Pairing of 5 active neutrons in orbits of a spherical Nilsson potential: quasi-spin bounds

Above a frozen core, the model keeps six levels (0d5/2, 1s1/2, 0d3/2, 0f7/2, 1p3/2, 0f5/2) at ε = 0, 1.9, 2.4, 7.2, 9.8, 10.5 MeV, with room for 3, 1, 2, 4, 2, 3 time-reversed pairs. Of the 5 neutrons, one in 0d5/2 stays unpaired (seniority 1), and its fixed energy 0 is left out. With p_j pairs in level j, and S₊ = Σ S_j₊ creating a pair in any state,
H = 3.8 p₂ + 4.8 p₃ + 14.4 p₄ + 19.6 p₅ + 21 p₆ − G S₊S₋, G = 1 MeV.
Bound the lowest energy E in this sector.

Bounds are rounded outwards (lower ones down, upper ones up), and the terms that go into them to the safe side. Gaps come from the printed numbers, unless stated otherwise.

Blocking leaves Ω = 2, 1, 2, 4, 2, 3 places for 2 pairs. The levels are quasi-spins 1, 1/2, 1, 2, 1, 3/2, with S_j₊S_j₋ = p_j(Ω_j − p_j + 1). The Fermi sea p = (2, 0, 0, 0, 0, 0) gives E ≤ 0 − 1·(2·1) = −2. The total quasi-spin is ≤ 7, so its Casimir gives S₊S₋ ≤ 2·13 = 26 and E ≥ 0 − 1·26 = −26. The state φ that attains 26 fills each level to 1/7, and has energy (1/7)·173.2 − 26 ≤ −1.25.

Schur complement. The state φ draws 2 of 14 places without replacement, so its energy variance is (2·12/13)·[2981.28/14 − (173.2/14)²] ≤ 110.578. Orthogonal to φ the quasi-spin is ≤ 6, so S₊S₋ ≤ 1·12 and H ≥ 0 − 1·12 = −12. With φ's energy rounded down, the lower root of (−1.258 − E)(−12 − E) = 110.578 gives E ≥ −18.44.

Cauchy–Schwarz. With weights w = 0.3079, 0.1067, 0.1928, 0.2003, 0.0794, 0.1129 of sum 1, S₊S₋ ≤ Σ S_j₊S_j₋/w_j, so H ≥ Σ f_j(p_j) with convex f_j:
f₁ = −(1/0.3079) p(3 − p), increments −6.50, 0
f₂ = 3.8 p − (1/0.1067) p(2 − p), increments −5.57
f₃ = 4.8 p − (1/0.1928) p(3 − p), increments −5.57, 4.80
f₄ = 14.4 p − (1/0.2003) p(5 − p), increments −5.57, 4.41, 14.40, 24.39
f₅ = 19.6 p − (1/0.0794) p(3 − p), increments −5.59, 19.60
f₆ = 21 p − (1/0.1129) p(4 − p), increments −5.57, 12.14, 29.86
The 2 smallest increments end at −5.59 (next: −5.57) and give p = (1, 0, 0, 0, 1, 0), so E ≥ −6.496 + 0 + 0 + 0 − 5.589 + 0 ≥ −12.09.

Two-level pieces. Write H as a sum of five pieces, each with one step of the spectrum and a share of G, so that E is at least the sum of their minima. With q pairs above level k, a piece is tridiagonal in q, for two quasi-spins that Perron–Frobenius makes maximal.
k | piece | quasi-spins | q | lowest ≥
1 | 3.8 q − 0.28 S₊S₋ | 1, 6 | 0 to 2 | −2.208
2 | 1 q − 0.07 S₊S₋ | 3/2, 11/2 | 0 to 2 | −0.709
3 | 9.6 q − 0.55 S₊S₋ | 5/2, 9/2 | 0 to 2 | −7.214
4 | 5.2 q − 0.09 S₊S₋ | 9/2, 5/2 | 0 to 2 | −1.559
5 | 1.4 q − 0.01 S₊S₋ | 11/2, 3/2 | 0 to 2 | −0.205
Piece 1 has diagonal (−0.56, −0.12, 1.44) and off-diagonal −0.28·(√24, √44). Shifted by 2.208, its pivots are 1.65, 0.946, 0.0025 > 0.
Piece 2 has diagonal (−0.28, 0.02, 0.6) and off-diagonal −0.07·(√44, √60). Shifted by 0.709, its pivots are 0.429, 0.226, 0.011 > 0.
Piece 3 has diagonal (−4.4, 1.9, 10.4) and off-diagonal −0.55·(√72, √80). Shifted by 7.214, its pivots are 2.81, 1.37, 0.0028 > 0.
Summing all five, E ≥ −11.90.

Barta. No off-diagonal element of H is positive, so E is at least the least local energy Hψ/ψ of any ψ > 0. With the amplitude Π x_j^p_j on each placement of the 2 pairs, Hψ/ψ = Σ 2ε_j p_j − G[2 + (Σ p_j/x_j)(Σ (Ω_j − p_j) x_j)]. For x = 1, 0.614, 0.558, 0.296, 0.236, 0.224, the five lowest of the 20 fillings p and the highest are
(0, 0, 0, 0, 2, 0): 39.2 − 1·(2 + 8.4746·5.586) ≥ −10.14
(0, 0, 0, 2, 0, 0): 28.8 − 1·(2 + 6.757·5.466) ≥ −10.14
(2, 0, 0, 0, 0, 0): 0 − 1·(2 + 2·4.058) ≥ −10.12
(0, 1, 1, 0, 0, 0): 8.6 − 1·(2 + 3.421·4.886) ≥ −10.12
(0, 0, 2, 0, 0, 0): 9.6 − 1·(2 + 3.585·4.942) ≥ −10.12
(1, 0, 0, 0, 0, 1): 21 − 1·(2 + 5.465·4.834) ≥ −7.42
So E ≥ −10.14.

The projected BCS state (S₁₊ + 0.63 S₂₊ + 0.57 S₃₊ + 0.28 S₄₊ + 0.22 S₅₊ + 0.21 S₆₊)²|blocked⟩/2! has a squared norm of about 5.24, the t² coefficient of (1 + t)² (1 + 0.3969 t) (1 + 0.3249 t)² (1 + 0.0784 t)⁴ (1 + 0.0484 t)² (1 + 0.0441 t)³. It has ⟨p⟩ ≈ 0.988, 0.242, 0.405, 0.210, 0.0654, 0.0895 and, from unrounded values, Σ 2ε_j⟨p_j⟩ ≤ 9.0497 and ⟨S₊S₋⟩ ≥ 18.5185, so E ≤ 9.0497 − 1·18.5185 ≤ −9.468. Barta's least and greatest local energies Hψ/ψ for a converged ψ > 0 (20 components, 20 ms) give −9.486 ≤ E ≤ −9.485, with ⟨p⟩ ≈ 0.991, 0.240, 0.399, 0.215, 0.0664, 0.0890. That upper bound is a gain of 7.485 MeV on the sea, of which this projected state misses 0.23%.

The column G = 1 gives the gap from each lower bound above to −9.485, as a share of that gain. The other two use their own gains, and retuned, unrounded bounds.
method | G = 0.25 | G = 1 | G = 4 | time
Casimir | 2726% | 221% | 31% | <1 ms
Schur | 3115% | 120% | 1.6% | <1 ms
Cauchy–Schwarz | 1.2% | 35% | 11% | 70 ms
two-level pieces | 280% | 32% | 1.3% | 0.1 s
Barta | 76% | 8.8% | 0.25% | 20 ms